Which orbitals need the T2′ condition

Example 1: V(O)H₂⁺ (singlet), in 6-31G

V(O)H₂⁺, trigonal planar at the metal. Its nuclei are fixed at these points, in Å:
V 0 0 −0.335
O 0 0 1.255
H3 0 1.455 −1.175
H4 0 −1.455 −1.175
We keep 12 electrons in 30 localized RHF/6-31G orbitals, and freeze 20 core electrons. Filled in Hartree–Fock: 1 = σ(V–O), 2 = πx(V–O), 3 = σ(V–H3), 4 = σ(V–H4), 5 = s(O), 6 = py(O). Empty: 7 = dxy(V), 8 = sd(V), 9 = σ*(V–O), 10 = πx*(V–O), 11 = σ*(V–H3), 12 = σ*(V–H4). Outer (empty, and beyond the valence shells): 13–24 = s, px, py, pz, px′, py′, pz′, dxy, dyz, dz², dxz, dx²−y² on V; 25–28 = s, px, py, pz on O; 29 = s on H3; 30 = s on H4.

H is the Hamiltonian in these orbitals, defined by its integrals rounded to doubles, and E₀ is its lowest singlet energy, in this finite basis and not the continuum. Energies are in millihartree, measured from the Hartree–Fock energy, rounded to −1018.22579 hartree. Hartree–Fock means the solution that our iterations reach, which need not be the lowest. Bounds are proved, rounding errors included, and other numbers are only computed. The bounds are rounded outwards, and the windows between them come from the printed numbers, as do percentages. A solve can stop short of its optimum, usually by under 0.1 millihartree, so two solves of the same program can differ slightly.

A lower bound L comes from a semidefinite program that writes H − L as a sum of squares, plus terms that vanish at this electron number and spin. The P, Q and G conditions supply the squares O†O in which O is a sum of terms a_p a_q (P), of terms a†_p a†_q (Q), or of terms a†_p a_q and a constant (G). The T2′ condition supplies (C + u)†(C + u) + (C + v)(C + v)†, whose three-body parts cancel. Here C is a sum of cubic terms a†_p a_q a_r, and u and v are sums of single annihilators. We use the doublet part of T2′, in which C has spin ½ and is a sum of terms E_pq a_r, where E_pq = a†_p↑ a_q↑ + a†_p↓ a_q↓. The dual program minimizes the energy over one- and two-electron density matrices that give the vanishing terms a zero mean and no allowed square a negative one. No real state need have these relaxed density matrices. A square's mean is a quadratic form in its coefficients, so each condition says that this form's matrix has no negative eigenvalue. To write it, we normal-order the terms with respect to Hartree–Fock, and count distinct products of spin-orbital operators as orthonormal.

An upper bound comes from a trial state, for which we try two or more choices of orbitals and starting point, suggested by a rough solve with T2′, and keep the most promising. Apart from the bound, we compute the state's second-order perturbation correction, from a random sample of its terms if there are too many to sum.

A selected-CI trial state of about 1 million determinants in natural orbitals gives E₀ ≤ −413.2, and second-order perturbation theory would lower its energy by 1.9. P, Q and G give E₀ ≥ −490.2, so the window between the bounds is 77.0 wide.

The whole T2′ matrix has rows for 30³ = 27000 index triples pqr. It gives E₀ ≥ −422.3, a window of 9.1. To see which orbitals it needs, we now allow only the triples with at least one index in a set A, and let u and v range over all orbitals. Each round tries adding each group of orbitals to A, and keeps the change that gains most. Where two tries are the same up to symmetry, we may solve just one. We stop once we have 94% of the whole matrix's gain or 70% of its triples, or when only one group is left. A group's change in occupation is the sum of |occupation − Hartree–Fock occupation| over its orbitals.
group | orbitals | change in occupation in the trial state | in the relaxed density matrices of P, Q and G
σ(V–O) | 1, 9 | 0.203 | 0.258
πx(V–O) | 2, 10 | 0.274 | 0.357
V–H bonds | 3, 4, 11, 12 | 0.554 | 0.907
s(O) | 5 | 0.044 | 0.057
py(O) | 6 | 0.069 | 0.238
dxy(V) | 7 | 0.006 | 0.272
sd(V) | 8 | 0.059 | 0.149
outer s(V) | 13 | 0.004 | 0.006
outer p(V) | 14–19 | 0.023 | 0.039
outer d(V) | 20–24 | 0.016 | 0.023
outer s(O) | 25 | 0.009 | 0.013
outer p(O) | 26–28 | 0.031 | 0.041
outer(H3) | 29 | 0.003 | 0.003
outer(H4) | 30 | 0.003 | 0.003

Before trying a change, we find the lowest and the fifth-lowest eigenvalue of the enlarged T2′ matrix at the present relaxed density matrices, in thousandths. A negative eigenvalue is a violation, and any above −0.05 is shown as 0. We also find the excess pair energy: how much lower the relaxed density matrices put the mean of H's double excitations ij → ab, from occupied to empty orbitals, than the trial state does. It counts the excitations whose four indices would contain an allowed triple for the first time. We leave it out where it is negligible for every change, and altogether if the relaxed one-electron density matrix, with either none or all of the triples, is far from the trial state's.

Round 1, with A empty.
change | new triples | lowest eigenvalue | fifth | excess pair energy
σ(V–O) | 5048 | −27.5 | −14.4 | 19.9
πx(V–O) | 5048 | −39.6 | −19.8 | 17.1
V–H bonds | 9424 | −59.9 | −38.2 | 12.8
s(O) | 2611 | −9.2 | −4.2 | 14.9
py(O) | 2611 | −20.5 | −6.7 | 15.6
dxy(V) | 2611 | −16.3 | −3.6 | 3.4
sd(V) | 2611 | −2.5 | −1.0 | −1.2
outer s(V) | 2611 | −0.2 | 0 | 0.9
outer p(V) | 13176 | −2.0 | −1.3 | 3.4
outer d(V) | 11375 | −2.2 | −1.6 | 1.0
outer s(O) | 2611 | −2.1 | −0.9 | 6.5
outer p(O) | 7317 | −3.9 | −3.2 | 13.0
outer(H3) | 2611 | −1.3 | −0.6 | −0.4
outer(H4) | 2611 | −1.3 | −0.6 | −0.4
Gains (here and below, from the unrounded bounds), largest first: V–H bonds 21.6, πx(V–O) 12.1, σ(V–O) 11.1, outer p(O) 5.3, s(O) 4.0, outer d(V) 3.9, py(O) 2.6, outer p(V) 1.4, dxy(V) 0.99, outer s(O) 0.49, outer(H3) 0.26, outer(H4) 0.26, sd(V) 0.25, outer s(V) 0.00.
We add V–H bonds, which allows 30³ − 26³ = 9424 triples and gives E₀ ≥ −468.6, a window of 55.4.

Round 2, with A = {3, 4, 11, 12}.
change | new triples | lowest eigenvalue | fifth | excess pair energy
σ(V–O) | 3752 | −25.8 | −9.2 | 14.3
πx(V–O) | 3752 | −30.5 | −10.6 | 14.7
s(O) | 1951 | −10.4 | −5.9 | 11.1
py(O) | 1951 | −13.0 | −3.0 | 5.5
dxy(V) | 1951 | −11.0 | −8.2 | 0.7
sd(V) | 1951 | −7.4 | −3.8 | 2.0
outer s(V) | 1951 | −1.0 | −0.7 | 0.4
outer p(V) | 9576 | −3.7 | −2.2 | 2.2
outer d(V) | 8315 | −2.8 | −1.9 | 2.4
outer s(O) | 1951 | −3.9 | −1.8 | 6.2
outer p(O) | 5409 | −7.1 | −3.6 | 13.2
outer(H3) | 1951 | −0.4 | −0.2 | 0.0
outer(H4) | 1951 | −0.4 | −0.2 | 0.0
Gains, largest first: σ(V–O) 17.8, πx(V–O) 17.2, outer p(O) 10.8, py(O) 9.3, s(O) 9.1, outer d(V) 6.8, outer p(V) 5.4, dxy(V) 4.1, sd(V) 3.7, outer s(O) 3.1, outer s(V) 1.1, outer(H3) 0.44, outer(H4) 0.44.
We add σ(V–O), which allows 30³ − 24³ = 13176 triples and gives E₀ ≥ −450.8, a window of 37.6.

Round 3, with A = {1, 3, 4, 9, 11, 12}.
change | new triples | lowest eigenvalue | fifth | excess pair energy
πx(V–O) | 3176 | −20.1 | −6.2 | 10.2
s(O) | 1657 | −7.9 | −3.3 | 7.6
py(O) | 1657 | −7.2 | −2.5 | 4.3
dxy(V) | 1657 | −6.3 | −2.7 | 0.3
sd(V) | 1657 | −4.6 | −1.9 | 1.3
outer s(V) | 1657 | −0.6 | −0.3 | 0.1
outer p(V) | 7992 | −2.8 | −1.9 | 1.5
outer d(V) | 6965 | −1.9 | −1.3 | 1.5
outer s(O) | 1657 | −2.8 | −1.4 | 4.3
outer p(O) | 4563 | −5.2 | −2.7 | 8.0
outer(H3) | 1657 | −0.3 | −0.2 | 0.0
outer(H4) | 1657 | −0.3 | −0.2 | 0.0
Gains, largest first: πx(V–O) 14.6, outer p(O) 10.7, s(O) 8.3, py(O) 8.1, outer d(V) 4.9, outer p(V) 4.8, outer s(O) 4.1, dxy(V) 2.9, sd(V) 2.8, outer s(V) 0.81, outer(H3) 0.36, outer(H4) 0.36.
We add πx(V–O), which allows 30³ − 22³ = 16352 triples and gives E₀ ≥ −436.2, a window of 23.0.

Round 4, with A = {1–4, 9–12}.
change | new triples | lowest eigenvalue | fifth | excess pair energy
s(O) | 1387 | −4.5 | −2.1 | 4.6
py(O) | 1387 | −4.6 | −1.7 | 3.8
dxy(V) | 1387 | −1.4 | −0.7 | 0.0
sd(V) | 1387 | −1.2 | −0.8 | 0.4
outer s(V) | 1387 | −0.3 | −0.2 | 0.1
outer p(V) | 6552 | −1.7 | −0.9 | 0.8
outer d(V) | 5735 | −1.2 | −0.7 | 0.6
outer s(O) | 1387 | −1.7 | −1.1 | 2.4
outer p(O) | 3789 | −3.9 | −2.3 | 5.1
outer(H3) | 1387 | −0.3 | −0.1 | 0.0
outer(H4) | 1387 | −0.3 | −0.2 | 0.0
Gains, largest first: outer p(O) 7.8, py(O) 6.9, s(O) 6.4, outer s(O) 3.4, outer p(V) 3.1, outer d(V) 2.6, dxy(V) 1.6, sd(V) 1.5, outer s(V) 0.47, outer(H3) 0.25, outer(H4) 0.25.
We add outer p(O), which allows 30³ − 19³ = 20141 triples and gives E₀ ≥ −428.4, a window of 15.2.

So 75% of the triples gain 61.8 of the possible 67.9, or 91%.

Example 2: borinic acid with its H3–B–O–H5 dihedral at 90°, in 6-31G

The definitions and methods carry over from above, with every symbol now referring to this example.

Borinic acid (BH₃O, SMILES BO), turned about its B–O bond so that the dihedral H3–B–O–H5 is 90° (from 180°). Its nuclei are fixed at these points, in Å:
B −0.018 0.045 −0.702
O −0.069 −0.093 0.615
H3 0.622 −0.752 −1.275
H4 −0.579 0.913 −1.275
H5 0.599 0.354 1.138
We keep 12 electrons in 22 localized RHF/6-31G orbitals, and freeze 4 core electrons. Filled in Hartree–Fock: 1 = σ(B–O), 2 = σ(B–H3), 3 = σ(B–H4), 4 = sp(O), 5 = p(O), 6 = σ(O–H5). Empty: 7 = p(B), 8 = σ*(B–O), 9 = σ*(B–H3), 10 = σ*(B–H4), 11 = σ*(O–H5). Outer (empty, and beyond the valence shells): 12–15 = s, px, py, pz on B; 16–19 = s, px, py, pz on O; 20 = s on H3; 21 = s on H4; 22 = s on H5.

Energies are in millihartree, measured from the Hartree–Fock energy, rounded to −101.25089 hartree.

A selected-CI trial state of about 500,000 determinants in localized orbitals gives E₀ ≤ −189.3, and second-order perturbation theory would lower its energy by 1.1. P, Q and G give E₀ ≥ −234.8, so the window between the bounds is 45.5 wide.

The whole T2′ matrix has rows for 22³ = 10648 index triples pqr. It gives E₀ ≥ −191.6, a window of 2.3. To see which orbitals it needs, we now allow only the triples with at least two indices in a set A, and let u and v range over all orbitals. Each round tries adding each group of orbitals to A, and also loosening the rule so that a triple needs one index fewer in A, and keeps the change that gains most per new triple.
group | orbitals | change in occupation in the trial state | in the relaxed density matrices of P, Q and G
σ(B–O) | 1, 8 | 0.040 | 0.054
B–H bonds | 2, 3, 9, 10 | 0.091 | 0.136
sp(O) | 4 | 0.029 | 0.041
p(O) | 5 | 0.023 | 0.046
σ(O–H5) | 6, 11 | 0.051 | 0.063
p(B) | 7 | 0.021 | 0.046
outer s(B) | 12 | 0.003 | 0.005
outer p(B) | 13–15 | 0.008 | 0.014
outer s(O) | 16 | 0.004 | 0.006
outer p(O) | 17–19 | 0.028 | 0.034
outer(H) | 20–22 | 0.008 | 0.012

Round 1, with A empty.
change | new triples | lowest eigenvalue | fifth | excess pair energy
σ(B–O) | 248 | −1.2 | −0.7 | 9.6
B–H bonds | 928 | −8.1 | −7.1 | 14.8
sp(O) | 64 | 0 | 0 | 4.9
p(O) | 64 | 0 | 0 | 2.3
σ(O–H5) | 248 | −2.3 | −0.8 | 6.7
p(B) | 64 | 0 | 0 | 3.8
outer s(B) | 64 | 0 | 0 | 0.1
outer p(B) | 540 | 0 | 0 | 0.8
outer s(O) | 64 | 0 | 0 | 0.6
outer p(O) | 540 | 0 | 0 | 3.6
outer(H) | 540 | 0 | 0 | 1.1
Gains (here and below, from the unrounded bounds), largest first: B–H bonds 3.3, σ(O–H5) 0.28, σ(B–O) 0.08, sp(O) 0.00, p(O) 0.00, p(B) 0.00, outer s(B) 0.00, outer p(B) 0.00, outer s(O) 0.00, outer p(O) 0.00, outer(H) 0.00.
We add B–H bonds, which allows 4³ + 3·4²·18 = 928 triples and gives E₀ ≥ −231.5, a window of 42.2.

Round 2, with A = {2, 3, 9, 10}.
change | new triples | lowest eigenvalue | fifth | excess pair energy
σ(B–O) | 1016 | −4.7 | −4.1 | 10.8
sp(O) | 472 | −3.7 | −1.8 | 7.6
p(O) | 472 | −4.0 | −3.0 | 7.3
σ(O–H5) | 1016 | −5.2 | −3.6 | 8.6
p(B) | 472 | −6.1 | −2.7 | 5.3
outer s(B) | 472 | −1.7 | −0.6 | 0.8
outer p(B) | 1620 | −2.4 | −1.2 | 1.6
outer s(O) | 472 | −0.7 | −0.3 | 0.9
outer p(O) | 1620 | −2.4 | −1.4 | 3.7
outer(H) | 1620 | −3.0 | −1.1 | 1.1
looser rule | 3888 | −14.6 | −7.0 | 8.7
Gains, largest first: looser rule 13.1, σ(B–O) 4.7, σ(O–H5) 2.9, p(B) 2.5, p(O) 2.3, outer p(B) 2.0, outer(H) 1.7, sp(O) 1.6, outer p(O) 1.4, outer s(B) 0.84, outer s(O) 0.26.
We add p(B), which allows 5³ + 3·5²·17 = 1400 triples and gives E₀ ≥ −229.0, a window of 39.7.

Round 3, with A = {2, 3, 7, 9, 10}.
change | new triples | lowest eigenvalue | fifth | excess pair energy
σ(B–O) | 1148 | −6.0 | −4.4 | 10.4
sp(O) | 544 | −3.8 | −2.6 | 5.7
p(O) | 544 | −4.7 | −2.5 | 4.6
σ(O–H5) | 1148 | −7.7 | −4.7 | 8.5
outer s(B) | 544 | −1.5 | −0.5 | 0.8
outer p(B) | 1800 | −2.5 | −1.3 | 1.8
outer s(O) | 544 | −0.6 | −0.4 | 0.9
outer p(O) | 1800 | −3.3 | −1.5 | 3.3
outer(H) | 1800 | −2.8 | −1.0 | 1.2
looser rule | 4335 | −12.2 | −6.6 | 7.4
Gains, largest first: looser rule 14.7, σ(B–O) 6.9, σ(O–H5) 5.1, p(O) 3.0, outer p(B) 2.7, sp(O) 2.6, outer p(O) 2.4, outer(H) 2.3, outer s(B) 1.1, outer s(O) 0.46.
We add σ(B–O), which allows 7³ + 3·7²·15 = 2548 triples and gives E₀ ≥ −222.1, a window of 32.8.

Round 4, with A = {1–3, 7–10}.
change | new triples | lowest eigenvalue | fifth | excess pair energy
sp(O) | 652 | −3.3 | −1.9 | 5.8
p(O) | 652 | −3.2 | −1.7 | 3.8
σ(O–H5) | 1340 | −6.5 | −4.5 | 9.1
outer s(B) | 652 | −1.5 | −0.6 | 0.7
outer p(B) | 2052 | −2.2 | −1.3 | 1.6
outer s(O) | 652 | −1.2 | −0.6 | 1.2
outer p(O) | 2052 | −3.7 | −1.9 | 4.9
outer(H) | 2052 | −2.5 | −1.0 | 1.2
looser rule | 4725 | −7.5 | −5.9 | 6.2
Gains, largest first: looser rule 18.1, σ(O–H5) 8.8, outer p(O) 6.2, sp(O) 4.9, p(O) 4.6, outer p(B) 3.8, outer(H) 3.2, outer s(B) 1.7, outer s(O) 1.4.
We add sp(O), which allows 8³ + 3·8²·14 = 3200 triples and gives E₀ ≥ −217.2, a window of 27.9.

Round 5, with A = {1–4, 7–10}.
change | new triples | lowest eigenvalue | fifth | excess pair energy
p(O) | 688 | −2.8 | −1.7 | 4.3
σ(O–H5) | 1400 | −5.8 | −3.5 | 7.7
outer s(B) | 688 | −1.4 | −0.5 | 0.5
outer p(B) | 2124 | −1.9 | −1.1 | 1.2
outer s(O) | 688 | −1.2 | −0.8 | 1.4
outer p(O) | 2124 | −3.2 | −2.1 | 4.4
outer(H) | 2124 | −2.3 | −1.0 | 1.1
looser rule | 4704 | −5.8 | −5.0 | 5.0
Gains, largest first: looser rule 17.4, σ(O–H5) 9.5, outer p(O) 7.2, p(O) 6.0, outer p(B) 3.7, outer(H) 3.3, outer s(O) 1.9, outer s(B) 1.7.
We add p(O), which allows 9³ + 3·9²·13 = 3888 triples and gives E₀ ≥ −211.2, a window of 21.9.

Round 6, with A = {1–5, 7–10}.
change | new triples | lowest eigenvalue | fifth | excess pair energy
σ(O–H5) | 1436 | −5.9 | −3.5 | 7.3
outer s(B) | 712 | −1.2 | −0.4 | 0.3
outer p(B) | 2160 | −1.6 | −0.8 | 0.8
outer s(O) | 712 | −1.2 | −0.6 | 1.1
outer p(O) | 2160 | −2.7 | −1.4 | 3.4
outer(H) | 2160 | −2.0 | −0.9 | 0.8
looser rule | 4563 | −4.4 | −3.4 | 4.3
Gains, largest first: looser rule 15.3, σ(O–H5) 14.1, outer p(O) 6.2, outer p(B) 3.2, outer(H) 3.1, outer s(O) 1.8, outer s(B) 1.5.
We add σ(O–H5), which allows 11³ + 3·11²·11 = 5324 triples and gives E₀ ≥ −197.1, a window of 7.8.

Round 7, with A = {1–11}.
change | new triples | lowest eigenvalue | fifth
outer s(B) | 724 | −0.9 | −0.2
outer p(B) | 2124 | −1.2 | −0.4
outer s(O) | 724 | −0.8 | −0.3
outer p(O) | 2124 | −1.5 | −0.6
outer(H) | 2124 | −1.5 | −0.5
looser rule | 3993 | −2.2 | −1.2
Gains, largest first: looser rule 5.3, outer p(O) 2.7, outer(H) 2.1, outer p(B) 2.0, outer s(O) 1.2, outer s(B) 1.0.
We add outer s(O), which allows 12³ + 3·12²·10 = 6048 triples and gives E₀ ≥ −195.9, a window of 6.6.

Round 8, with A = {1–11, 16}.
change | new triples | lowest eigenvalue | fifth
outer s(B) | 712 | −0.8 | −0.2
outer p(B) | 2052 | −1.2 | −0.4
outer p(O) | 2052 | −1.0 | −0.5
outer(H) | 2052 | −1.4 | −0.5
looser rule | 3600 | −2.1 | −1.0
Gains, largest first: looser rule 4.2, outer(H) 2.0, outer p(O) 1.9, outer p(B) 1.8, outer s(B) 0.98.
We add outer s(B), which allows 13³ + 3·13²·9 = 6760 triples and gives E₀ ≥ −194.9, a window of 5.6.

Round 9, with A = {1–12, 16}.
change | new triples | lowest eigenvalue | fifth
outer p(B) | 1944 | −0.7 | −0.3
outer p(O) | 1944 | −0.9 | −0.4
outer(H) | 1944 | −1.0 | −0.4
looser rule | 3159 | −1.4 | −0.8
Gains, largest first: looser rule 3.2, outer p(O) 1.7, outer(H) 1.6, outer p(B) 1.3.
We loosen the rule to at least one index in A, which allows 22³ − 9³ = 9919 triples and gives E₀ ≥ −191.7, a window of 2.4.

So 93% of the triples gain 43.1 of the possible 43.2, or 100%.

Example 3: phosphine oxide with its P–H5 bond stretched to 2.20 Å, in 6-31G

The definitions and methods carry over from above, with every symbol now referring to this example.

Phosphine oxide (H₃OP, SMILES O=[PH3]), with its P–H5 bond stretched from 1.39 to 2.20 Å. Its nuclei are fixed at these points, in Å:
O −0.002 1.088 0
P 0.038 −0.364 0
H3 0.682 −0.939 1.086
H4 0.682 −0.939 −1.086
H5 −1.924 −1.358 0
We keep 14 electrons in 22 localized RHF/6-31G orbitals, and freeze 12 core electrons. Filled in Hartree–Fock: 1 = sp(O), 2 = pz(O), 3 = p(O), 4 = σ(O–P), 5 = σ(P–H3), 6 = σ(P–H4), 7 = σ(P–H5). Empty: 8 = σ*(O–P), 9 = σ*(O–P–H5), 10 = σ*(P–H3), 11 = σ*(P–H4). Outer (empty, and beyond the valence shells): 12–15 = s, px, py, pz on O; 16–19 = s, px, py, pz on P; 20 = s on H3; 21 = s on H4; 22 = s on H5.

Energies are in millihartree, measured from the Hartree–Fock energy, rounded to −417.04547 hartree.

A selected-CI trial state of about 500,000 determinants in natural orbitals gives E₀ ≤ −247.9, and second-order perturbation theory would lower its energy by 2.4. P, Q and G give E₀ ≥ −313.7, so the window between the bounds is 65.8 wide.

The whole T2′ matrix has rows for 22³ = 10648 index triples pqr. It gives E₀ ≥ −252.7, a window of 4.8. To see which orbitals it needs, we now allow only the triples with at least two indices in a set A, and let u and v range over all orbitals. Each round tries adding each group of orbitals to A, and also loosening the rule so that a triple needs one index fewer in A, and keeps the change that gains most per new triple. Where two tries are the same up to symmetry, we may solve just one.
group | orbitals | change in occupation in the trial state | in the relaxed density matrices of P, Q and G
filled(O) | 1–3 | 0.146 | 0.213
σ(O–P) | 4, 8 | 0.062 | 0.088
P–H bonds | 5–7, 10, 11 | 0.265 | 0.347
σ(O–P–H5) | 9 | 0.200 | 0.230
outer(O) | 12–15 | 0.041 | 0.054
outer(P) | 16–19 | 0.018 | 0.038
outer(H3) | 20 | 0.003 | 0.004
outer(H4) | 21 | 0.003 | 0.004
outer(H5) | 22 | 0.002 | 0.003

Round 1, with A empty.
change | new triples | lowest eigenvalue | fifth | excess pair energy
filled(O) | 540 | −2.0 | −0.4 | 21.0
σ(O–P) | 248 | −0.8 | 0 | 11.0
P–H bonds | 1400 | −18.4 | −14.1 | 29.8
σ(O–P–H5) | 64 | 0 | 0 | 3.6
outer(O) | 928 | −1.3 | −0.1 | 13.1
outer(P) | 928 | 0 | 0 | 3.4
outer(H3) | 64 | 0 | 0 | 0.5
outer(H4) | 64 | 0 | 0 | 0.5
outer(H5) | 64 | 0 | 0 | 0.2
Gains (here and below, from the unrounded bounds), largest first: P–H bonds 8.9, filled(O) 0.87, outer(O) 0.16, σ(O–P) 0.01, σ(O–P–H5) 0.00, outer(P) 0.00, outer(H3) 0.00, outer(H4) 0.00, outer(H5) 0.00.
We add P–H bonds, which allows 5³ + 3·5²·17 = 1400 triples and gives E₀ ≥ −304.9, a window of 57.0.

Round 2, with A = {5–7, 10, 11}.
change | new triples | lowest eigenvalue | fifth | excess pair energy
filled(O) | 1800 | −16.1 | −10.5 | 25.5
σ(O–P) | 1148 | −9.6 | −7.6 | 12.7
σ(O–P–H5) | 544 | −11.8 | −5.9 | 7.9
outer(O) | 2488 | −5.1 | −3.1 | 13.6
outer(P) | 2488 | −5.7 | −3.3 | 5.3
outer(H3) | 544 | −1.9 | −0.6 | 0.2
outer(H4) | 544 | −1.9 | −0.6 | 0.2
outer(H5) | 544 | −0.5 | −0.3 | 0.0
looser rule | 4335 | −19.8 | −14.8 | 13.4
Gains, largest first: looser rule 23.8, filled(O) 16.4, σ(O–P) 9.3, outer(P) 6.2, σ(O–P–H5) 5.9, outer(O) 4.5, outer(H3) 1.0, outer(H4) 1.0, outer(H5) 0.33.
We add σ(O–P–H5), which allows 6³ + 3·6²·16 = 1944 triples and gives E₀ ≥ −299.0, a window of 51.1.

Round 3, with A = {5–7, 9–11}.
change | new triples | lowest eigenvalue | fifth | excess pair energy
filled(O) | 1944 | −12.5 | −9.0 | 20.7
σ(O–P) | 1256 | −10.3 | −7.4 | 11.5
outer(O) | 2656 | −7.0 | −3.3 | 12.8
outer(P) | 2656 | −5.5 | −3.5 | 5.0
outer(H3) | 604 | −1.8 | −0.6 | 0.3
outer(H4) | 604 | −1.8 | −0.6 | 0.3
outer(H5) | 604 | −0.7 | −0.3 | 0.3
looser rule | 4608 | −17.0 | −11.6 | 10.0
Gains, largest first: looser rule 23.5, filled(O) 17.6, σ(O–P) 11.6, outer(P) 7.3, outer(O) 6.7, outer(H3) 1.2, outer(H4) 1.2, outer(H5) 0.49.
We add σ(O–P), which allows 8³ + 3·8²·14 = 3200 triples and gives E₀ ≥ −287.4, a window of 39.5.

Round 4, with A = {4–11}.
change | new triples | lowest eigenvalue | fifth | excess pair energy
filled(O) | 2124 | −10.2 | −7.3 | 17.4
outer(O) | 2848 | −7.8 | −4.3 | 13.1
outer(P) | 2848 | −4.5 | −2.9 | 3.8
outer(H3) | 688 | −1.8 | −0.5 | 0.3
outer(H4) | 688 | −1.8 | −0.5 | 0.3
outer(H5) | 688 | −0.7 | −0.3 | 0.2
looser rule | 4704 | −10.2 | −7.3 | 7.2
Gains, largest first: filled(O) 26.7, looser rule 22.7, outer(O) 14.2, outer(P) 8.4, outer(H3) 1.4, outer(H4) 1.4, outer(H5) 0.61.
We add filled(O), which allows 11³ + 3·11²·11 = 5324 triples and gives E₀ ≥ −260.8, a window of 12.9.

Round 5, with A = {1–11}.
change | new triples | lowest eigenvalue | fifth
outer(O) | 2776 | −2.6 | −1.3
outer(P) | 2776 | −1.9 | −0.9
outer(H3) | 724 | −1.2 | −0.2
outer(H4) | 724 | −1.2 | −0.2
outer(H5) | 724 | −0.4 | −0.1
looser rule | 3993 | −2.8 | −1.6
Gains, largest first: looser rule 7.8, outer(O) 5.0, outer(P) 3.7, outer(H3) 0.90, outer(H4) 0.90, outer(H5) 0.39.
We loosen the rule to at least one index in A, which allows 22³ − 11³ = 9317 triples and gives E₀ ≥ −252.9, a window of 5.0.

So 88% of the triples gain 60.8 of the possible 61.0, or 100%.